Quantum free energy of scalar vibrations on the triangular lattice with third neighbours at T = 1/2

The infinite triangular lattice with third neighbours has a site at each integer (r₁,r₂). Bonds join sites that differ by (1,0), (0,1), (2,0), (1,−1), (0,2) or (2,−2). Each site has one displacement u, with mass 1 and a pinning energy (1/2)u². Bonds have energy ½κ(u − u′)², with κ = 1 on every bond. With ħ and Boltzmann's constant 1, bound W, the excess of the quantum over the classical free energy per mode.

Bounds are rounded outwards (lower ones down, upper ones up), and the gaps between them come from the printed numbers.

W is the mean of g = T ln(sinh y/y), y = √x, over the eigenvalues x = ω² of D, the matrix of force constants. As a sum of T ln(1 + x/ν²) over Matsubara frequencies ν, g(x) has derivatives of alternating sign. The largest absolute row sum of D is 25, so x ≤ 25, and pinning gives x ≥ 1.

Summing the squares in a row of Dᵏ gives the diagonal of D²ᵏ.
D²: 13² + 12×1² = 181; D⁴: 181² + 6×23² + 6×22² + 6×6² + 24×2² + 6×1² = 39157; D⁶: 2623² + 6×435² + 6×408² + 6×204² + 6×66² + 6×62² + 12×51² + 6×30² + 12×15² + 12×6² + 30×3² + 6×1² = 9353179.

For k = 0, 1, …, the moments mₖ = ⟨xᵏ⟩ begin 1, 13, 181, 2623, 39157, 598933, 9353179, 148724743. The means of (25 − x)xᵏ begin 12, 144, 1902, 26418, 379992, 5620146. Those of (x − 1)xᵏ begin 12, 168, 2442, 36534, 559776, 8754246, and with both factors 132, 1758, 24516, 353574.

A Gauss, Radau or Lobatto rule replaces the spectrum by a few weighted nodes with the same moments up to order K, fixing none, one or both ends of x's range as nodes. The others are the roots of a polynomial that is orthogonal under the weight which vanishes at those ends. The rule integrates a Hermite interpolant of g, whose remainder has one sign, so rules with a node at 1 give lower bounds and the others upper bounds.
K = 1: Lobatto gives (1/2) g(1) + (1/2) g(25) ≈ 0.040 + 0.674, so W ≥ 0.714.
   Gauss gives g(13), so W ≤ 0.815.
K = 2: Radau gives (1/13) g(1) + (12/13) g(14) ≈ 0.0062 + 0.7977, so W ≥ 0.8039.
   Radau gives (12/13) g(12) + (1/13) g(25) ≈ 0.70501 + 0.10374, so W ≤ 0.8088.
K = 3: Lobatto gives (29/542) g(1) + 0.9173116 g(293/22) + (15/514) g(25) ≈ 0.004319 + 0.761836 + 0.039359, so W ≥ 0.80551.
   Gauss, from the roots of 2x² − 45x + 223, gives 0.274545 g((45 − √241)/4) + 0.725455 g((45 + √241)/4) ≈ 0.13980 + 0.66667, so W ≤ 0.80647.
K = 4: Radau, from the roots of 30x² − 782x + 4843, gives (107/4091) g(1) + 0.43848 g(10.129) + 0.535369 g(15.9375) ≈ 0.00211 + 0.29160 + 0.51244, so W ≥ 0.80615.
   Radau, from the roots of 58x² − 1198x + 5183, gives 0.190494 g(6.16862) + 0.800188 g(14.4865) + 0.0093181 g(25) ≈ 0.08323 + 0.71051 + 0.01257, so W ≤ 0.80631.
K = 5: Lobatto, from the roots of 4043x² − 99240x + 570801, gives 0.02180017 g(1) + 0.33619215 g(9.199699) + 0.63860922 g(15.34643) + 0.0033984621 g(25) ≈ 0.001760 + 0.206430 + 0.593417 + 0.004583, so W ≥ 0.806190.
   Gauss, from the roots of 107x³ − 3455x² + 32637x − 79587, gives 0.074922973 g(3.7626323) + 0.561809 g(11.8621) + 0.3632681 g(16.66499) ≈ 0.0210971 + 0.4250923 + 0.3600333, so W ≤ 0.806223.
K = 6: Radau, from the roots of 8383x³ − 302785x² + 3393719x − 11417362, gives 0.013764 g(1) + 0.1188242 g(6.229013) + 0.59909772 g(12.776315) + 0.2683139 g(17.11360) ≈ 0.0011110 + 0.0523554 + 0.4812754 + 0.2714692, so W ≥ 0.806211.
   Radau, from the roots of 41473x³ − 1277091x² + 11368169x − 25301914, gives 0.062108 g(3.3480) + 0.4866948 g(11.25530) + 0.4501439 g(16.19003) + 0.00105293 g(25) ≈ 0.0157240 + 0.3528794 + 0.4361936 + 0.0014201, so W ≤ 0.806218.

Gaps are relative to the last row's midpoint, W ≈ 0.806.
K | W ≥ | W ≤ | gap/W
6 | 0.8062110 | 0.8062172 | 0.00077%
7 | 0.8062125 | 0.8062140 | 0.00019%
8 | 0.80621342 | 0.80621370 | 3.5×10⁻⁵%
These rules and 20 exact moments took 0.04 s. The Wigner–Kirkwood series begins 13/12 − 181/360 + 2623/5670 − 39157/75600 ≈ 0.5252. At K = 8, knowing only x ≤ 50 gives W ≤ 0.80621380, and having no ceiling W ≤ 0.80621393, which multiply the gap by 1.4 and 1.8. A floor of 0 in place of 1 gives W ≥ 0.80621336, which multiplies it by 1.2.

The derivatives of √x and ln x alternate too, so the K = 8 rules put the zero-point energy per mode at 1.78112 ≤ ⟨ω⟩/2 ≤ 1.78127. Applied to T ln(2 sinh y), which includes the classical T ln(ω/T), they give the whole free energy per mode, 1.77965 ≤ f ≤ 1.77997.